Casimir bounds for spins 1/2 on a tetrahedron with a dangling site

All 5 sites have spin s = 1/2. H = Σ J Sᵢ·Sⱼ over 7 bonds:
J = 2 on 1–2, 1–3, 1–4, 2–3, 2–4, 3–4
J = 1 on 4–5
Bound E₀, the lowest of its 32 energies, by splitting H into solvable pieces.

Bounds are rounded outwards (lower ones down, upper ones up). Gaps, the slack and its shares come from the printed numbers.

If H is a sum of pieces, E₀ is at least the sum of their lowest eigenvalues. S(A) sums the spins on the sites A, so S(A)² = Σ s(s+1) + 2Σ Sᵢ·Sⱼ. Two such spins of sizes a and b, coupled to c (written a ⊗ b → c), have S(A)·S(B) = [c(c+1) − a(a+1) − b(b+1)]/2. Images are under the 6 symmetries generated by (2 3) and (1 2).

Minimizing each bond, E₀ ≥ −6×2×(1/2)×(1/2 + 1) − (1/2)×(1/2 + 1) = −9.75. That would need S₄·S(1,2,3,5) = −4×0.75 = −3, below its minimum −1.5.

A star is a site with some of its neighbours. A linear program shares the couplings among stars:
  S₄·S(1,2,3,5) ≥ −(1/2)×(2 + 1) = −1.5
  S₁·S(2,3,4) ≥ −(1/2)×(3/2 + 1) = −1.25; likewise S₂·S(1,3,4) and S₃·S(1,2,4)
Pairs in several pieces get their full J: 2×1 = 2 on 1–2, 1–4 (and pairs equivalent by symmetry). So E₀ ≥ −1.5 − 3×1.25 = −5.25. No weights do better: ⟨Sᵢ·Sⱼ⟩ = −0.5 on 1–2, 1–3, 2–3; −0.25 on 1–4, 2–4, 3–4; −0.75 on 4–5 obeys all such inequalities at this energy. But it makes S(1,2,3)² = 2.25 + 2×(−3×0.5) = −0.75, below its minimum 0.75.

Adding triangles and tetrahedra:
  S(1,2,3,4)² ≥ 0
  S₄·S₅ ≥ −(1/2)×(1/2 + 1) = −0.75
Subtract the squares' s(s+1) terms, 4×0.75 = 3. So E₀ ≥ −0.75 − 3 = −3.75. Bicliques such as S(1,2)·S(3,4) gain nothing.

S(A)², S(B)² and S(A)·S(B) commute, so mixed pieces are solvable too, bonded or not:
  (1/3) S(1,5)·S(2,3,4) + (1/6) S(1,5)² + (5/12) S(2,3,4)² is least at 1 ⊗ 1/2 → 1/2: (1/3)×(−1) + (1/6)×2 + (5/12)×(3/4) = 5/16 [3 images]
  −S₅·S(1,2,3) + (1/4) S(1,2,3)² is least at 1/2 ⊗ 1/2 → 1: −(1/4) + (1/4)×(3/4) = −1/16
Pairs in several pieces get their full J: 5/6 + 1/2 + 2×1/3 = 2 on 1–2; 2×5/6 + 1/3 = 2 on 1–4; 3×1/3 − 1 = 0 on 1–5; 3×1/3 = 1 on 4–5 (and pairs equivalent by symmetry). Subtract the squares' s(s+1) terms, (11/2)×(3/4) = 33/8. So E₀ ≥ 3×5/16 − 1/16 − 33/8 = −13/4.

Any state's mean energy bounds E₀ from above. A collinear state with 2, 4 down frustrates 1–3, 2–4 and gives −4×0.5 − 0.25 + 2×0.5 = −1.25. In a coupled state Sᵢ acts as gᵢS(A) (projection theorem), with g = 1 at first. Joining A to B adds the energy K times the product S(A)·S(B), where K = Σ J gᵢgⱼ over the bonds between them:
  Align S(1,3) to 1: g = 1/2, inner bonds 2×0.25 = 0.5.
  Align S(2,4) to 1: g = 1/2, inner bonds 2×0.25 = 0.5.
  S(1,3) with S(2,4), 1 ⊗ 1 → 0: product (0 − 2 − 2)/2 = −2, K = 4×2×(1/2)×(1/2) = 2, energy −4.
So E₀ ≤ 2×0.5 − 4 = −3, with S = 1/2 carried by S₅.

method | certified E₀ | relative gap to −3.11602
7 bonds | ≥ −9.7500 | 213%
+ 23 stars | ≥ −5.2500 | 68%
+ 5 triangles and tetrahedra | ≥ −3.7500 | 20%
+ 3 bicliques | ≥ −3.7500 | 20%
4 pieces as above | ≥ −3.2500 | 4.3%
SDP, ⟨O†O⟩ ≥ 0 for O linear in the spins (4 moments, <0.1 s) | ≥ −3.7501 | 20%
SDP, O quadratic (8 moments, <0.1 s) | ≥ −3.11603 | <0.001%
collinear | ≤ −1.2500 | 60%
coupled | ≤ −3.0000 | 3.7%
diagonalization (blocks ≤ 5, <0.1 s) | −3.11603 to −3.11602 | 0

Uncertified ⟨Sᵢ·Sⱼ⟩, averaged over images, in one of the degenerate ground states (coupled state in brackets): −0.250 (−0.250) on 1–2, −0.228 (−0.250) on 1–4, −0.250 (0.000) on 4–5. The last split's slack, −3.11602 + 3.25 = 0.13398, divides among its pieces by how far their means in that state (from unrounded correlations) exceed their minima:
piece | mean | minimum | share with images
−S₅·S(1,2,3) + 0.25 S(1,2,3)² | 0.0045 | −0.0625 | 50%
(1/3) S(1,5)·S(2,3,4) + (1/6) S(1,5)² + (5/12) S(2,3,4)² | 0.3348 | 0.3125 | 50%

Diagonalization finds S = 1/2 for the ground state. It puts other total spins, led by 3/2, above −1.1865, so at least 1.92952 higher.